Bounds on the charge gap of an acyclic C₁₂H₁₄ non-Kekulé diradical in the Hubbard model

The molecule is C₁₂H₁₄, with the SMILES [CH2]C=C(C=C)C(=C)C(=C)C([CH2])=C. Its 12 carbons, numbered in that order, have one π orbital each, and the 11 bonds are 1–2–3–4–5, 6–7, 8–9, 10–11, 3–6, 6–8, 8–10 and 10–12. The Hamiltonian is H = −t Σ hᵢⱼ + U Σ nᵢ↑nᵢ↓, where hᵢⱼ = Σσ (c†ᵢσ cⱼσ + h.c.) hops along a bond. Here t = 1 and U = 3, so energies are in units of t.

E(N) is the lowest energy of this finite lattice model with N π electrons and any spin. We bound Δ = E(13) + E(11) − 2E(12), the model's ionization energy less its electron affinity.

Bounds are rounded outwards (lower ones down, upper ones up). Differences and percentages come from the printed numbers.

The Hückel levels are ±2.251, ±1.795, ±1.161, ±1, ±0.603 and 0 (twice), so 12 free electrons leave an open shell, with two in the two orbitals at 0. The graph is bipartite, so particle–hole symmetry gives E(13) = E(11) + 3.

energy | N = 11 | N = 12 | N = 13 | second difference
free electrons | −13.620 | −13.620 | −13.620 | 0.000
least interaction energy | 0 | 0 | 3 | 3
best determinant found (upper bounds) | −7.121 | −6.381 | −4.121 | 1.520
Lanczos vector (upper bounds) | −8.394 | −7.422 | −5.394 | 1.056

The Lanczos vectors have spins 1/2, 1 and 1/2. To prove Δ > 0, lower bounds on E(11) and E(13) must add up to more than 2×(−7.422) = −14.844. For each N we minimize ⟨H⟩ over moments for which ⟨A†B⟩ is a positive semidefinite matrix and ⟨A†(Σnᵢ − N)⟩ = 0, averaging over the four permutations of the atoms that preserve H, and verify the dual solution in interval arithmetic. For N = 11 and 13 every multiplet has a member with total Sᶻ = ½, so that is fixed too. Rung 0 draws A and B from 1, cᵢσ, nᵢ, nᵢ↑nᵢ↓, cᵢ↑cᵢ↓ and the spins Sᵢ, and each later rung adds a family, all together with adjoints, spin-rotated images and i ↔ j.

rung | added | most moments | seconds | E(11) ≥ | E(12) ≥ | E(13) ≥ | Δ ≥ | Δ ≤
0 | – | 538 | 0.7 | −13.620 | −13.620 | −10.620 | −9.396 | 13.452
1 | nᵢ↓cᵢ↑ on the 12 atoms | 772 | 0.9 | −9.350 | −8.325 | −6.350 | −0.856 | 2.862
2 | Sᶻᵢcⱼ↑ + S⁻ᵢcⱼ↓ on the 11 bonds | 1521 | 6.2 | −8.841 | −7.799 | −5.841 | 0.162 | 1.810
3 | Sᶻᵢcₖ↑ + S⁻ᵢcₖ↓ on the 14 pairs i, k two bonds apart | 3126 | 32 | −8.673 | −7.605 | −5.673 | 0.498 | 1.422
4 | c†ᵢσ cⱼσ′ and cᵢσ cⱼσ′ on the 11 bonds | 4003 | 70 | −8.662 | −7.603 | −5.662 | 0.520 | 1.418

Rung 2 is the first to prove Δ > 0. By the last, 12 electrons are favoured over both 11 and 13 for every chemical potential between −7.422 + 8.662 = 1.240 and −5.662 + 7.422 = 1.760. Rung 3 shows that the determinants' 1.520 is too high. The last brackets on the three energies are 0.268, 0.181 and 0.268 wide, which makes that on Δ 0.898 wide, or 85% of the trial states' |Δ|.

Rung 2 gives these bounds when it is told less about the sector.

rung 2 with | E(11) ≥ | E(12) ≥ | E(13) ≥ | Δ ≥ | Δ ≤
no condition on Sᶻ | −8.886 | −7.799 | −5.886 | 0.072 | 1.810
only ⟨Σnᵢ⟩ = N | −8.886 | −7.799 | −5.886 | 0.072 | 1.810

These are some of the last rung's uncertified moments, with the symmetry-averaged trial states' in brackets.

moment | N = 11 | N = 12 | N = 13
⟨n₁⟩ | 0.916 (0.865) | 1.000 (1.000) | 1.084 (1.135)
⟨n₂⟩ | 0.921 (0.905) | 1.000 (1.000) | 1.079 (1.095)
⟨n₃⟩ | 0.852 (0.756) | 1.000 (1.000) | 1.149 (1.244)
⟨n₆⟩ | 0.905 (0.897) | 1.000 (1.000) | 1.095 (1.103)
⟨n₇⟩ | 0.909 (0.865) | 1.000 (1.000) | 1.091 (1.135)
⟨n₈⟩ | 0.938 (0.980) | 1.000 (1.000) | 1.062 (1.020)
⟨n₉⟩ | 0.927 (0.971) | 1.000 (1.000) | 1.073 (1.029)
Σ⟨nᵢ↑nᵢ↓⟩ | 1.033 (1.147) | 1.355 (1.390) | 2.033 (2.147)

For other values of U rung 2 gives:

U | E(11) | E(12) | E(13) | Δ ≥ | trial Δ | Δ ≤
1 | [−11.540, −11.432] | [−11.189, −11.064] | [−10.540, −10.432] | 0.048 | 0.264 | 0.514
2 | [−9.994, −9.713] | [−9.275, −9.014] | [−7.994, −7.713] | 0.040 | 0.602 | 1.124
4 | [−7.970, −7.391] | [−6.658, −6.206] | [−3.970, −3.391] | 0.472 | 1.630 | 2.534
8 | [−6.004, −5.204] | [−4.032, −3.565] | [1.996, 2.796] | 3.122 | 4.722 | 5.656
16 | [−4.623, −3.779] | [−2.158, −1.859] | [11.377, 12.221] | 10.472 | 12.160 | 12.758